Carrying a lower bound's operators from one molecule to another: one N=N bond and one lone pair of diazirine with its N2–N3 bond stretched to 1.40 Å

Diazirine (CH₂N₂, SMILES C1N=N1, with its heavy atoms numbered from the left), with its N2–N3 bond stretched from 1.22 to 1.40 Å. We keep 6 electrons in 5 atom-centred combinations of RHF/cc-pVDZ orbitals, and freeze the other 16. They are 1 = sp(N2→N3), 2 = sp(N3→N2), 3 = sp(N3), 4 = p(N2), 5 = p(N3).

Let a_p and b_p remove an up and a down electron from orbital p, and E_pq = a_p†a_q + b_p†b_q. Then H = Σ h_pq E_pq + ½ Σ (pq|rs) (E_pq E_rs − δ_qr E_ps) is defined by these rounded integrals, with h_pq = h_qp and (pq|rs) = (qp|rs) = (rs|pq). Any others are set to zero. That can drop small repulsion integrals. With that and the rounding, this H is only a model of the active space. Energies are in millihartree.
h11 = −2953, h22 = −3493, h33 = −3328, h44 = −2528, h55 = −3123, h12 = −487, h13 = −79, h23 = −242, h45 = −58
(11|11) = 899, (11|22) = 525, (11|33) = 355, (11|44) = 694, (11|55) = 407, (22|22) = 899, (22|33) = 656, (22|44) = 407, (22|55) = 694, (33|33) = 775, (33|44) = 299, (33|55) = 647, (44|44) = 701, (44|55) = 347, (55|55) = 701
(12|12) = 16, (13|13) = 8, (14|14) = 61, (15|15) = 3, (23|23) = 71, (24|24) = 3, (25|25) = 61, (34|34) = 2, (35|35) = 102, (45|45) = 6
(11|12) = 18, (11|13) = −44, (11|23) = 49, (11|45) = −10, (22|12) = 18, (22|13) = 7, (22|23) = 64, (22|45) = −10, (33|12) = −14, (33|13) = 33, (33|23) = −22, (33|45) = −23, (44|13) = −34, (44|23) = 34, (44|45) = −16, (55|13) = 13, (55|23) = 22, (55|45) = −16
(12|13) = −2, (12|23) = 12, (12|45) = 7, (13|23) = −11, (14|15) = 5, (14|24) = 2, (14|25) = 16, (14|34) = −5, (14|35) = 10, (15|24) = 2, (15|25) = 2, (15|35) = 4, (23|45) = 4, (24|25) = 5, (24|35) = 6, (25|34) = −2, (25|35) = 39, (34|35) = −10

E₀ is the lowest energy of this finite-basis H for 6 electrons with total spin 0. ⟨H⟩ is linear in the moments γ_pq = ⟨E_pq⟩ and Γ(pq|rs) = ⟨E_pq E_rs⟩ − δ_qr γ_ps, the spin-free one- and two-electron reduced density matrices (RDMs). As H is real, we can take the state to be real, with γ_pq = γ_qp and Γ(pq|rs) = Γ(rs|pq) = Γ(qp|sr). Minimizing ⟨H⟩ over all values of the moments that meet a chosen set of necessary conditions is a semidefinite program, and gives a lower bound (the variational 2-RDM method, or bootstrap).

Our operators are the excitations E_pq, the triplet excitations M_pq = √6 b_p†a_q, the singlet pairs S_pq = b_q a_p + b_p a_q, the triplet pairs T_pq = √6 a_q a_p, the hole pairs S† and T†, and c_p = √2 a_p and c†. The square roots only clear fractions. Averaging a state over all directions of its spin leaves γ and Γ unchanged, so we always do so, for trial states too. Then γ and Γ determine the averages of our operators' products. Normal ordering gives
⟨M_pq†M_rs⟩ = 3δ_pr γ_qs − Γ(qp|rs) − 2Γ(qs|rp)
⟨S_pq†S_rs⟩ = Γ(pr|qs) + Γ(ps|qr)
For holes, add 2δ_pq w_rs + 2δ_rs w_pq − δ_ps w_rq − δ_rq w_ps to each Γ(pq|rs), where w = δ − γ.

The N-representability conditions that we impose are:
- Sum rules, two for the number of electrons and one for the total spin: Σ γ_pp = 6, Σ_r Γ(pq|rr) = 5γ_pq and Σ_r Γ(pr|rq) = −γ_pq.
- Box bounds: 0 ≤ γ_pp ≤ 2, 0 ≤ Γ(pp|qq) ≤ 4, and any other γ is within ±1 and Γ within ±2.
- ⟨A†A⟩ ≥ 0 for each single operator A above.
- The square O†O has ⟨O†O⟩ ≥ 0 for every real combination O of the operators in a chosen basis, so that their moment matrix ⟨A†B⟩ is positive semidefinite. It has a block for each type of operator, and the constant 1 counts as type E. Complete blocks give the P (S, T), Q (S†, T†) and G (E, M) conditions.

This H is small enough to diagonalize, so we do that first. To make a trial state, we take the main kets of the exact lowest state, and optimize and round their amplitudes. This trial state, which we don't normalize, gives an upper bound. In its kets, pq creates the singlet pair a_p†b_q† + a_q†b_p†, and pp creates a_p†b_p†.
ψ = 100|12 33 45⟩ + 79|11 33 45⟩ + 79|22 33 45⟩ + 66|11 33 55⟩ + 66|22 33 44⟩ + 56|12 33 44⟩ + 55|12 33 55⟩ + 33|11 33 44⟩ + 33|22 33 55⟩ + 9|14 25 33⟩ − 8|22 44 55⟩ − 6|12 44 55⟩ − 6|13 22 55⟩ − 5|11 22 33⟩ − 5|11 22 45⟩ + 5|11 23 55⟩ − 4|11 22 55⟩ − 4|11 44 55⟩ − 4|13 22 45⟩ − 3|11 23 44⟩
Its energy is U ≈ −12186.567, and its correlation energy, counted from the determinant of its most occupied natural orbitals, is 100. The orbitals hold 1.00, 1.00, 1.99, 1.00 and 1.00 electrons, each rounded separately. By the gap we mean U minus the lower bound, and by a gain or loss a rise or fall of the lower bound. We also solve with complete blocks beforehand, and use that bound and E₀ to judge our progress and decide when to stop.

We start from 21 operators, and add 23 by a quick search that, after each solve, takes the candidate with the highest estimated gain per operator. That gives this basis:
Block E: all but E13, E15, E24, E34, E54 and E55
Block M: M11, M12, M21, M22, M45, M54, M55
Block S: S11, S12, S13, S22
Block S†: S11†, S12†, S22†, S33†, S45†
Block T: T12
Block T†: T12†, T45†
Block c: c1, c2
Block c†: c1†, c2†, c3†
The bound is then −12278.3.

At each step we look for single operators or small groups that would rule out the current minimizer, and shortlist them, mainly by cheap estimates that use ψ. We try each candidate by solving again, and keep the one that raises the bound most per operator. Those that we show or work through are picked afterwards: the winner, and a sample that favours large gains and violations. Choices are made before rounding, and ties or very near ties are broken arbitrarily. Gains, losses and computed bounds follow from the rounded gaps, so a very small gain or loss shows as zero. Moments, matrix entries, weights and other diagnostics are each rounded from unrounded values, so they can disagree in the last digits, or show as zero when small. Numbers are computed in floating point unless they are called proved. Proved bounds are rounded outwards, and the windows between them come from the printed numbers, as do percentages. By the minimizer we mean the optimal moments, taken near their analytic centre if they aren't unique.

In tables, O combines the new operators, and perhaps some already in the basis, so that its square has a negative average at the minimizer.

Steps 1 to 7, showing only what we keep:
step | gap | add | O | ⟨O†O⟩ | in ψ | gain
1 | 91.7 | E54 | E44 − 0.8 E33 + 0.7 E54 | −0.54 | 0.15 | 28.8
2 | 62.9 | E13 | E13 + E23 − 0.8 E21 + 0.8 E22 | −0.28 | 0.14 | 13.5
3 | 49.4 | S55† | S11† + S55† | −6.7 | 1.4 | 12.9
4 | 36.5 | S44† | S33† + S44† | −7.5 | 0.45 | 15.2
5 | 21.27 | E15 | E35 + 0.8 E15 + 0.8 E25 | −0.19 | 0.021 | 4.13
6 | 17.14 | E34 | E34 − 0.7 E51 + 0.7 E52 | −0.78 | 0.027 | 3.47
7 | 13.67 | E24 | E24 + E35 + 0.9 E14 + 0.9 E34 | −0.24 | 0.032 | 2.59

With 7 operators added, the gap is 11.08. We stop here, and accept this gap against the 5.10 that complete blocks would leave. We try removing each operator in turn, and drop 13 that add little. We keep these, with a gap of 11.26:
Block E: all but E55
Block M: M11, M12, M21, M22, M45, M54, M55
Block S†: S12†, S22†, S33†, S44†, S45†, S55†

The dual solution is a certificate: it writes ⟨H⟩ as the bound plus nonnegative terms, such as weighted squares. A term's slack is its value in ψ, so the slacks add up to the gap and show where the bound, or ψ, falls short. In a tight certificate, an operator's square can therefore have a large weight only if the operator nearly annihilates ψ. A certificate's split into squares isn't unique, so squares that we quote in different places can come from different splits.

The sum-of-squares certificate for the conditions that we chose, rounded to rational numbers and verified in exact arithmetic, proves E₀ ≥ −12197.84. These are some of its main squares:
weight | operator | slack
538 | E11 + 0.68 E44 + 0.27 E21 − 2.37 + … | 1.7
259 | E22 + 0.42 E12 − 0.41 E21 − 1.3 + … | 0.7
123 | E52 − 0.65 E51 + 0.27 E42 + 0.13 E41 + … | 1.1
37 | M22 + 0.93 M12 − 0.82 M21 − 0.42 M11 + … | 0.4
The operator E22 − E21 takes an electron from the antibonding combination of sp(N3→N2) and sp(N2→N3), φ2 − φ1 (where φ_p is orbital p), which holds only 0.04 electrons. So its square averages to only 0.093 in ψ, against 1.4 for E22 alone.
The operator E52 − E51 takes an electron from the antibonding combination of sp(N3→N2) and sp(N2→N3), φ2 − φ1, which holds only 0.04 electrons. So its square averages to only 0.040 in ψ, against 0.48 for E52 alone.
The operator M22 + M12 puts an electron into the bonding combination of sp(N3→N2) and sp(N2→N3), φ2 + φ1, which already holds 1.97 electrons. So its square averages to only 0.10 in ψ, against 1.7 for M22 alone.

With the trial state, we have proved −12197.84 ≤ E₀ ≤ −12186.56, a window of 11.28, or 11% of ψ's correlation energy. Our earlier diagonalization gave E₀ ≈ −12187.22, so the lower bound is off by 10.62 and the upper by 0.66.

The next molecule: The anion C₂H₅N₂Si⁻ (SMILES [CH2-]N=C=[SiH]N, with its heavy atoms numbered from the left), turned about its N2–C3 bond so that the dihedral C1–N2–C3–Si is 100° (from 153°). Bond lengths in Å: C1–N2 1.29; N2–C3 1.26. We keep 6 electrons in 5 atom-centred combinations of RHF/6-31G* orbitals, and freeze the other 40. They are 1 = sp(C3→N2), 2 = sp(N2→C3), 3 = p(C1), 4 = sp(C3), 5 = p(N2). We choose molecules whose active orbitals, when localized, have the same pattern of σ and π bonds, if any. We number each one's orbitals to match the last as well as we can, by their integrals and mean-field density, and carry each operator over by those numbers. H now has these integrals:
h11 = −2413, h22 = −2849, h33 = −1578, h44 = −2125, h55 = −2424, h12 = −715, h13 = −13, h14 = −129, h15 = 53, h23 = 2, h24 = 5, h25 = 30, h34 = 16, h35 = −111, h45 = 118
(11|11) = 825, (11|22) = 600, (11|33) = 246, (11|44) = 562, (11|55) = 453, (22|22) = 1023, (22|33) = 323, (22|44) = 393, (22|55) = 735, (33|33) = 567, (33|44) = 201, (33|55) = 344, (44|44) = 625, (44|55) = 334, (55|55) = 717
(12|12) = 18, (14|14) = 53, (15|15) = 4, (23|23) = 2, (24|24) = 8, (25|25) = 84, (35|35) = 6, (45|45) = 4
(11|12) = 30, (11|13) = 5, (11|14) = 20, (11|15) = −7, (11|23) = 2, (11|24) = −5, (11|25) = −5, (11|34) = −16, (11|35) = −16, (11|45) = 5, (22|12) = 14, (22|13) = 3, (22|14) = 21, (22|15) = −4, (22|23) = −2, (22|24) = −48, (22|25) = 4, (22|34) = −11, (22|35) = −24, (22|45) = 12, (33|14) = 6, (33|23) = −3, (33|24) = −10, (33|25) = 4, (33|34) = −10, (33|45) = 8, (44|12) = −2, (44|13) = −4, (44|14) = 29, (44|23) = 4, (44|24) = 19, (44|25) = −17, (44|34) = −8, (44|35) = −11, (44|45) = 5, (55|12) = −6, (55|13) = 2, (55|14) = 15, (55|15) = −2, (55|23) = −2, (55|24) = −30, (55|25) = 5, (55|34) = −9, (55|35) = −12, (55|45) = 19
(12|14) = 4, (12|15) = −2, (12|24) = −2, (12|45) = −3, (13|14) = −5, (13|25) = 3, (14|15) = −4, (14|24) = −2, (14|25) = −17, (14|34) = −3, (14|45) = 2, (15|25) = 2, (23|25) = −8, (24|25) = −6, (25|45) = −4

As before, we first diagonalize H, solve with complete blocks, and make a trial state:
ψ = 100|22 35 44⟩ + 99|22 33 44⟩ + 93|12 35 44⟩ + 83|12 33 44⟩ + 66|11 35 44⟩ − 57|12 33 45⟩ + 55|11 33 44⟩ − 54|22 33 45⟩ + 52|12 34 55⟩ + 50|22 44 55⟩ + 49|12 44 55⟩ + 47|22 34 55⟩ + 46|11 34 55⟩ − 45|11 33 45⟩ + 38|11 44 55⟩ + 21|12 33 55⟩ + 20|11 33 55⟩ + 17|22 33 55⟩ − 4|11 22 33⟩ − 4|33 44 55⟩ − 3|11 22 35⟩ + 3|13 25 44⟩ − 3|14 25 33⟩ + 2|11 23 44⟩ − 2|11 24 33⟩ − 2|13 22 44⟩ − 2|13 22 55⟩ − 2|14 22 35⟩ + 2|15 22 33⟩ − |14 22 55⟩
Its energy is U ≈ −8953.958, and its correlation energy, counted from the determinant of its most occupied natural orbitals, is 41. The orbitals hold 0.85, 1.15, 1.30, 1.68 and 1.02 electrons.

With the same 38 operators, the bound is −8982.28 and the gap is 28.32. This is what removing some of them would lose, for the last H and for this one:
operator | loss before | loss now
1 | 85.6 | 87.0
E15 | 12.80 | 11.3
E23 | 2.17 | 2.9
E31 | 36.3 | 2.1
E32 | 84.9 | 2.6
E33 | 12.83 | 252.7
M11 | 0.53 | 0.51
M55 | 1.76 | 0.33

Step 1. The gap is 28.32. We try 34 candidates, and show 6.
Slack in each block or other part of the certificate, leaving out any that rounds to zero: single operators 0.2, E 24.6, M 0.7, S† 2.8.
Terms with most slack, taking at most one from each block: the square of E33 + 0.4 E53 + 0.26 E44 − 2.24 + … with weight 290 has 13; the square of S44† − 0.89 S45† + 0.7 S22† + 0.47 S55† + … with weight 31 has 2.7.
The off-diagonal moments that lower the minimizer's energy most, relative to ψ, are Γ(25|52) = −0.619 (−0.584 in ψ; coefficient 84 in ⟨H⟩, counting every term with this moment), γ14 = 0.004 (−0.007 in ψ; coefficient −258 in ⟨H⟩), Γ(25|25) = −0.038 (−0.007 in ψ; coefficient 84 in ⟨H⟩) and Γ(35|35) = −0.05 (0.22 in ψ; coefficient 6 in ⟨H⟩).
add | O | ⟨O†O⟩ | in ψ | gain
M33, M35, M53 | M53 + 0.9 M33 − 0.9 M35 | −0.84 | 0.68 | 16.20
M34, M35 | M35 + 0.4 M55 + 0.3 M34 | −0.19 | 0.062 | 15.70
M35, M43 | M35 − 0.8 M43 + 0.8 M55 | −0.70 | 0.12 | 12.27
M35, M53 | M35 + 0.8 M55 − 0.7 M53 | −0.85 | 0.43 | 15.69
S34† | S33† + 0.9 S34† + 0.5 S55† | −0.47 | 0.22 | 12.39
S35† | S33† + 0.7 S35† + 0.7 S55† | −0.71 | 0.20 | 18.73
We keep S35†, which puts a singlet pair into p(C1) and p(N2). The operator S35† + 0.8 S55† puts an electron into the bonding combination of p(C1) and p(N2), φ3 + 0.8φ5, which already holds 1.96 electrons. So its square averages to only 0.063 in ψ, against 0.88 for S35† alone. The new certificate has S35† in the square of S33† + 0.85 S35† + 0.49 S44† + 0.41 S55† − 0.19 S45† + …, with weight 67, and its cross terms with S35† supply 22 of the coefficient 32 of γ34 in ⟨H⟩.

Step 2. The gap is 9.59. We try 32 candidates.
Off the diagonal, the energy is lowered most by γ14 = 0.006 (−0.007 in ψ; coefficient −258 in ⟨H⟩), Γ(25|52) = −0.615 (−0.584 in ψ; coefficient 84 in ⟨H⟩), Γ(25|25) = −0.034 (−0.007 in ψ; coefficient 84 in ⟨H⟩) and Γ(24|55) = 0.045 (0.011 in ψ; coefficient −60 in ⟨H⟩).
As a check, we then solve for each operator not yet in block M, with these gains: M13 → 0.00; M14 → 0.17; M15 → 0.01; M23 → 0.01; M24 → 0.05; M25 → 0.14; M31 → 0.02; M32 → 0.01; M33 → 0.03; M34 → 0.01; M35 → 0.54; M41 → 0.01; M42 → 0.06; M43 → 0.53; M44 → 0.03; M51 → 0.03; M52 → 0.01; M53 → 0.34.
And for each not yet in block S†: S11† → 0.72; S13† → 0.17; S14† → 0.09; S15† → 0.26; S23† → 0.19; S24† → 0.49; S25† → 0.16; S34† → 1.80.
The best of these is also the best of our candidates. We keep S34†, which puts a singlet pair into p(C1) and sp(C3). The operator S34† + 0.8 S45† puts an electron into the bonding combination of p(C1) and p(N2), φ3 + 0.8φ5, which already holds 1.96 electrons. So its square averages to only 0.0067 in ψ, against 0.28 for S34† alone. The new certificate has S34† in the square of S34† + 0.72 S33† + 0.48 S44† + 0.33 S45† + 0.1 S35† + …, with weight 45, and its cross terms with S34† supply 8.8 of the coefficient 16 of Γ(33|45) in ⟨H⟩.

Step 3. The gap is 7.79. We try 31 candidates, and show 9.
Slack by part: single operators 0.2, E 6.1, M 0.8, S† 0.7.
Terms with most slack: the square of E11 + 0.7 E44 + 0.62 E42 − 2.3 + … with weight 91 has 1.5; the square of M21 − 0.92 M12 − 0.91 M22 + 0.79 M11 + … with weight 51 has 0.7.
(a) The minimizer has Γ(11|22) = 0.550 (0.542 in ψ). For A = M11, B = M22 and C = M42,
⟨A†A⟩ = 3γ11 − 3Γ(11|11) = 1.6308
⟨A†B⟩ = −Γ(11|22) − 2Γ(12|21) = −1.63070, ⟨B†B⟩ = 3γ22 − 3Γ(22|22) = 1.6309
⟨A†C⟩ = −Γ(11|24) − 2Γ(12|41) = 0.022, ⟨B†C⟩ = −3Γ(22|24) = −0.049, ⟨C†C⟩ = 3γ22 − 2Γ(22|44) − Γ(24|42) = 0.49
So O = A + B + 0.06C has ⟨O†O⟩ = −0.0012, against 0.0060 in ψ.
Adding M42 gains 0.08.
(b) The minimizer has Γ(14|14) = −0.044 (−0.015 in ψ; coefficient 53 in ⟨H⟩) and Γ(44|44) = 1.360 (1.385 in ψ). For A = S44†, B = S11†, C = S12† and D = S34†,
⟨A†A⟩ = 4 − 4γ44 + 2Γ(44|44) = 0.043
⟨A†B⟩ = 2Γ(14|14) = −0.087, ⟨B†B⟩ = 4 − 4γ11 + 2Γ(11|11) = 1.207
⟨A†C⟩ = 2Γ(14|24) = 0.046, ⟨B†C⟩ = −2γ12 + 2Γ(11|12) = −1.138, ⟨C†C⟩ = 2 − γ11 − γ22 + Γ(11|22) + Γ(12|21) = 1.087
⟨A†D⟩ = −2γ34 + 2Γ(34|44) = −0.109, ⟨B†D⟩ = 2Γ(13|14) = 0.014, ⟨C†D⟩ = Γ(13|24) + Γ(14|23) = 0.031, ⟨D†D⟩ = 2 − γ33 − γ44 + Γ(33|44) + Γ(34|43) = 0.30
So O = A + 0.6B + 0.6C + 0.3D has ⟨O†O⟩ = −0.022, against 0.0039 in ψ.
Adding S11† gains 0.79.
Gains from other candidates: M33 → 0.04; M34 and M35 → 1.11; M35 → 0.56; M53 → 0.54; S11†, S24† and S25† → 1.51; S23† → 0.09; S25† → 0.15.
We keep S11†, which puts a singlet pair into sp(C3→N2). To see why S12† and S11† go together, note that S12†|12 35 44⟩ = −S11†|22 35 44⟩ and S12†|13 25 44⟩ = 0.5 S11†|22 35 44⟩. In ψ, |12 35 44⟩, |13 25 44⟩ and |22 35 44⟩ have amplitudes 93, 3 and 100, so they cancel in S12† + 0.92 S11†. Its square averages to 0.010 in ψ, against 1.1 for S12† alone. The new certificate has S11† in the square of S44† + 0.98 S12† + 0.59 S22† + 0.58 S11† + …, with weight 32.

Step 4. The gap is 7.00. We try 29 candidates, and show 9.
Off the diagonal, the energy is lowered most by Γ(25|52) = −0.62 (−0.58 in ψ; coefficient 84 in ⟨H⟩), Γ(25|25) = −0.028 (−0.007 in ψ; coefficient 84 in ⟨H⟩), γ14 = 0.000 (−0.007 in ψ; coefficient −258 in ⟨H⟩) and Γ(24|55) = 0.038 (0.011 in ψ; coefficient −60 in ⟨H⟩).
add | O | ⟨O†O⟩ | in ψ | gain
M33, M53 | M53 + 0.9 M33 − 0.7 M12 − 0.7 M22 | −0.074 | 0.032 | 1.05
M34 | M11 + 0.64 M21 − 0.5 M12 − 0.13 M34 − 0.12 M54 + 0.07 M55 | −0.0021 | 0.0091 | 0.06
M35 | M21 − 0.8 M35 + 0.7 M11 − 0.5 M55 | −0.044 | 0.053 | 0.50
M43 | M22 − 0.7 M21 − 0.54 M43 + 0.46 M45 + 0.43 M12 + 0.15 M54 | −0.0032 | 0.0079 | 0.01
M53 | M22 + 0.6 M12 − 0.6 M21 − 0.6 M53 + 0.5 M55 + 0.4 M54 | −0.037 | 0.024 | 0.69
S14† | S34† − 0.8 S35† − 0.63 S55† + 0.6 S45† + 0.1 S14† + 0.03 S12† | −0.0019 | 0.0017 | 0.04
S15†, S24†, S25† | S25† − 0.9 S44† − 0.6 S24† + 0.4 S15† − 0.3 S34† | −0.050 | 0.014 | 0.91
S15†, S25† | S25† + 0.7 S15† − 0.6 S11† − 0.6 S12† | −0.039 | 0.014 | 0.71
S24†, S25† | S24† + S44† − 0.7 S25† + 0.3 S34† | −0.043 | 0.011 | 0.72
We keep M53, which moves an electron from p(C1) to p(N2) and flips its spin.

Step 5. The gap is 6.31. We try 29 candidates, and show 6.
add | O | ⟨O†O⟩ | in ψ | gain
M14, M24, M33 | M33 + 0.9 M53 + 0.8 M24 + 0.7 M14 + 0.2 M45 | −0.057 | 0.042 | 0.83
M23 | M11 + 0.6 M21 − 0.53 M12 + 0.07 M55 − 0.04 M23 − 0.04 M53 | −0.0016 | 0.0050 | 0.11
S24† | S44† − 0.4 S33† + 0.2 S24† + 0.05 S11† | −0.0058 | 0.0064 | 0.36
M33 | M33 + M53 − 0.7 M21 − 0.54 M11 | −0.024 | 0.022 | 0.36
M44 | M11 + 0.6 M22 + 0.6 M44 − 0.6 M53 + 0.6 M55 + 0.5 M21 | −0.010 | 0.0091 | 0.36
T12†, T35†, T45† | T12† + T35† − 0.6 T45† | −0.021 | 0.0013 | 0.38
We keep S24†, which puts a singlet pair into sp(N2→C3) and sp(C3). The new certificate has S24† in the square of S44† + 0.36 S12† − 0.35 S45† + 0.1 S24† + …, with weight 85, and its cross terms with S24† supply 34 of the coefficient 38 of Γ(24|44) in ⟨H⟩.

Steps 6 to 8, showing only what we keep:
step | gap | add | O | ⟨O†O⟩ | in ψ | gain
6 | 5.95 | M33 | M33 + M53 − 0.6 M21 − 0.5 M11 | −0.017 | 0.023 | 0.30
7 | 5.65 | M43 | M43 − 0.7 M11 + 0.7 M12 + 0.4 M33 − 0.4 M45 | −0.026 | 0.020 | 0.61
8 | 5.04 | S14†, S15†, S25† | S15† + 0.9 S25† − 0.9 S44† − 0.6 S14† − 0.3 S34† | −0.068 | 0.0064 | 0.89

With 10 operators added, the gap is 4.15. We stop here, and accept this gap against the 1.617 that complete blocks would leave. We try removing each operator in turn, but drop none.

The sum-of-squares certificate for the conditions that we chose, rounded to rational numbers and verified in exact arithmetic, proves E₀ ≥ −8958.12. These are some of its main squares:
weight | operator | slack
587 | E11 + 0.42 E21 + 0.4 E44 − 2.01 + … | 0.47
264 | E22 − 0.52 E21 + 0.37 E12 − 0.58 + … | 0.41
51 | M21 + 0.82 M11 − 0.67 M12 − 0.63 M22 + … | 0.20
42 | M33 + 0.69 M53 − 0.42 M22 + 0.28 M43 + … | 0.24
Note that E21|12 35 44⟩ = E22|22 35 44⟩ and E21|13 25 44⟩ = −0.5 E22|22 35 44⟩. In ψ, |12 35 44⟩, |13 25 44⟩ and |22 35 44⟩ have amplitudes 93, 3 and 100, so they cancel in E21 − 0.92 E22. Its square averages to 0.029 in ψ, against 1.4 for E21 alone.

With the trial state, we have proved −8958.12 ≤ E₀ ≤ −8953.95, a window of 4.17, or 10% of ψ's correlation energy. Our earlier diagonalization gave E₀ ≈ −8954.40, so the lower bound is off by 3.72 and the upper by 0.45.

The next molecule: Isoxazole (C₃H₃NO, SMILES c1cnoc1, with its heavy atoms numbered from the left), with its C1–H6 bond stretched from 1.07 to 2.05 Å. Bond lengths in Å: C1–C5 1.36. We keep 6 electrons in 5 atom-centred combinations of RHF/6-31G* orbitals, and freeze the other 30. They are 1 = p(C5), 2 = p(C1), 3 = s(H6), 4 = p(O), 5 = sp(C1→H6). H now has these integrals:
h11 = −1850, h22 = −1967, h33 = −1483, h44 = −2138, h55 = −2084, h12 = −133, h14 = −145, h24 = −7, h35 = −83
(11|11) = 593, (11|22) = 324, (11|33) = 171, (11|44) = 341, (11|55) = 296, (22|22) = 562, (22|33) = 241, (22|44) = 238, (22|55) = 524, (33|33) = 649, (33|44) = 131, (33|55) = 318, (44|44) = 770, (44|55) = 209, (55|55) = 673
(12|12) = 6, (14|14) = 4, (15|15) = 3, (24|24) = 3, (25|25) = 45, (35|35) = 8
(11|12) = −12, (11|14) = 2, (11|24) = 7, (11|35) = −5, (22|12) = −6, (22|14) = −5, (22|24) = 10, (22|35) = −17, (33|12) = −2, (33|14) = −2, (33|24) = 3, (33|35) = −12, (44|12) = −7, (44|24) = 21, (44|35) = −5, (55|12) = −12, (55|14) = −5, (55|24) = 12, (55|35) = −15
(15|25) = −6, (25|45) = 3

As before, we first diagonalize H, solve with complete blocks, and make a trial state:
ψ = 100|12 35 44⟩ + 88|22 35 44⟩ + 58|12 44 55⟩ + 53|11 35 44⟩ + 51|22 33 44⟩ + 47|22 44 55⟩ + 45|12 33 44⟩ + 40|14 22 35⟩ − 39|11 24 35⟩ + 37|11 44 55⟩ + 24|14 22 33⟩ − 22|11 24 55⟩ + 21|11 33 44⟩ + 21|14 22 55⟩ − 19|11 24 33⟩ + 10|11 22 35⟩ + 10|13 25 44⟩ + 6|11 22 33⟩ + 5|11 22 55⟩ − 4|11 25 34⟩
Its energy is U ≈ −7664.893, and its correlation energy, counted from the determinant of its most occupied natural orbitals, is 72. The orbitals hold 0.94, 1.24, 0.96, 1.82 and 1.04 electrons.

With the same 48 operators, the bound is −7670.85 and the gap is 5.96. This is what removing some of them would lose, for the last H and for this one:
operator | loss before | loss now
E24 | 0.89 | 1.46
E25 | 0.96 | 1.45
E54 | 0.64 | 0.44
M11 | 0.33 | 0.72
M33 | 0.73 | 0.85
M43 | 0.55 | 0.00
S11† | 0.75 | 0.91
S22† | 0.52 | 1.33
S34† | 0.40 | 0.09

We add nothing here, and accept this gap against the 2.395 that complete blocks would leave. We try removing each operator in turn, and drop M43, M45, M54, S15†, S24†, S25†, S34† and S45†, which add little. The gap is then 6.25.

The sum-of-squares certificate for the conditions that we chose, rounded to rational numbers and verified in exact arithmetic, proves E₀ ≥ −7671.15. These are some of its main squares:
weight | operator | slack
341 | E11 + 0.58 E44 + 0.26 E21 − 2.53 + … | 0.9
252 | E33 + 0.3 E53 − 0.24 E35 − 1.42 + … | 0.4
30 | S33† + 0.76 S35† + 0.37 S55† + 0.23 S11† + … | 0.4
30 | M53 + 0.72 M33 + 0.22 M55 + 0.17 M21 + … | 0.7

With the trial state, we have proved −7671.15 ≤ E₀ ≤ −7664.89, a window of 6.26, or 8.7% of ψ's correlation energy. Our earlier diagonalization gave E₀ ≈ −7665.06, so the lower bound is off by 6.09 and the upper by 0.17.

Here is a summary, with the gap that each H has if we give it the final basis, or complete blocks:
molecule | gap at first | added | dropped | kept | gap then | with the final basis | with complete blocks
1 | 91.7 | 7 | 13 | 38 | 11.26 | 39.4 | 5.10
2 | 28.32 | 10 | 0 | 48 | 4.15 | 12.24 | 1.617
3 | 5.96 | 0 | 8 | 40 | 6.25 | 6.25 | 2.395